Building the Kantorovich potential of three dipoles on 7 sites of a square lattice

A finite lattice model has three dipoles, at most one per site. The sites are A (0,0), B (0,1), C (1,1), D (0,2), E (1,2), F (0,3), G (1,3):

  A
  B C
  D E
  F G

The dipolar pair energy 400/r³ is rounded to w = 400, 141, 50, 36, 15, 13 at squared distances r² = 1, 2, 4, 5, 9, 10. The mean occupations are ρ = A 0.2, B 0.5, C 0.5, D 0.6, E 0.6, F 0.3, G 0.3. A plan is a mixture of configurations (lists of occupied sites) with these means, and V is the least mean repulsion of any plan. No quantum state with these occupations has less.

The pair energies are
    B   C   D   E   F   G
A 400 141  50  36  15  13
B     400 400 141  50  36
C         141 400  36  50
D             400 400 141
E                 141 400
F                     400

Given any potential u on the sites, call a configuration's repulsion minus its sum of u its net energy. If c is the lowest of the 35 net energies, averaging gives V ≥ c + Σ u_i ρ_i. Start from the Hartree potential Σ_{j≠i} w_ij ρ_j, rounded: u = A 331, B 630, C 579, D 683, E 680, F 491, G 490. The lowest is BEF, with c = 332 − 630 − 680 − 491 = −1469, so V ≥ −1469 + 1782.8 = 313.8.

If every lowest configuration has at most k dipoles in a set S, but ρ(S) > k, raising u on S by δ gains δ(ρ(S) − k), until a fuller configuration ties. Each step scans many sets for an S with a large gain. It lists the configurations that are lowest, then one that ties with them soonest and its present net energy.
1. S = BCDE has ρ = 2.2 but gets 2 from BEF. BDE has 3 there, at 941 − 630 − 683 − 680 = −1052, so δ = 417. Now u = (331, 1047, 996, 1100, 1097, 491, 490), c = −2303, V ≥ 397.2.
2. S = A has ρ = 0.2 but gets none from BDE, BEF. ACD has 1 there, at 332 − 331 − 996 − 1100 = −2095, so δ = 208. Now u = (539, 1047, 996, 1100, 1097, 491, 490), c = −2303, V ≥ 438.8.
3. S = CEG has ρ = 1.4 but gets 1 from ACD, BDE, BEF. CDG has 2 there, at 332 − 996 − 1100 − 490 = −2254, so δ = 49. Now u = (539, 1047, 1045, 1100, 1146, 491, 539), c = −2352, V ≥ 458.4.
4. S = ABCEG has ρ = 2.1 but gets 2 from ACD, BDE, BEF, CDG. BCE has 3 there, at 941 − 1047 − 1045 − 1146 = −2297, so δ = 55. Now u = (594, 1102, 1100, 1100, 1201, 491, 594), c = −2462, V ≥ 463.9.
5. S = AEG has ρ = 1.1 but gets 1 from ACD, BCE, BDE, BEF, CDG. ADE has 2 there, at 486 − 594 − 1100 − 1201 = −2409, so δ = 53. Now u = (647, 1102, 1100, 1100, 1254, 491, 647), c = −2515, V ≥ 469.2.

The lowest configurations can now be mixed into ρ, and such a plan attains the bound:
probability | configuration | repulsion | sum of u
0.3 | BEF | 141 + 50 + 141 = 332 | 2847
0.3 | CDG | 141 + 50 + 141 = 332 | 2847
0.1 | ACD | 141 + 50 + 141 = 332 | 2847
0.1 | ADE | 50 + 36 + 400 = 486 | 3001
0.1 | BCE | 400 + 141 + 400 = 941 | 3456
0.1 | BDE | 400 + 141 + 400 = 941 | 3456
Hence V = 0.3·332 + 0.3·332 + 0.1·332 + 0.1·486 + 0.1·941 + 0.1·941 = 469.2, which is 422.06 below the mean field, Σ_{i<j} w_ij ρ_i ρ_j = 891.26. Relative to that 422.06, the gap was 37% initially, 17% after step 1, 2.6% after step 3 and 1.3% after step 4.

Since c doesn't depend on ρ, the same u is a tangent bound for every other density:
charge moved | tangent bound | exact | an optimal plan
0.1 from A to D | 469.2 + 0.1·453 = 514.5 | 514.7 | 0.3 BEF + 0.3 CDG + 0.2 BDE + 0.1 ACD + 0.1 CDE
0.2 from C to A | 469.2 − 0.2·453 = 378.6 | 411.8 | 0.3 BEF + 0.2 ADE + 0.2 CDG + 0.1 ABE + 0.1 ACD + 0.1 BDG
0.2 from G to F | 469.2 − 0.2·156 = 438 | 478.3 | 0.4 BEF + 0.2 ACD + 0.1 BDE + 0.1 CDE + 0.1 CDF + 0.1 CDG
0.3 from F to A | 469.2 + 0.3·156 = 516 | 542.7 | 0.3 ABE + 0.3 CDG + 0.1 ACD + 0.1 ADE + 0.1 BCE + 0.1 BDE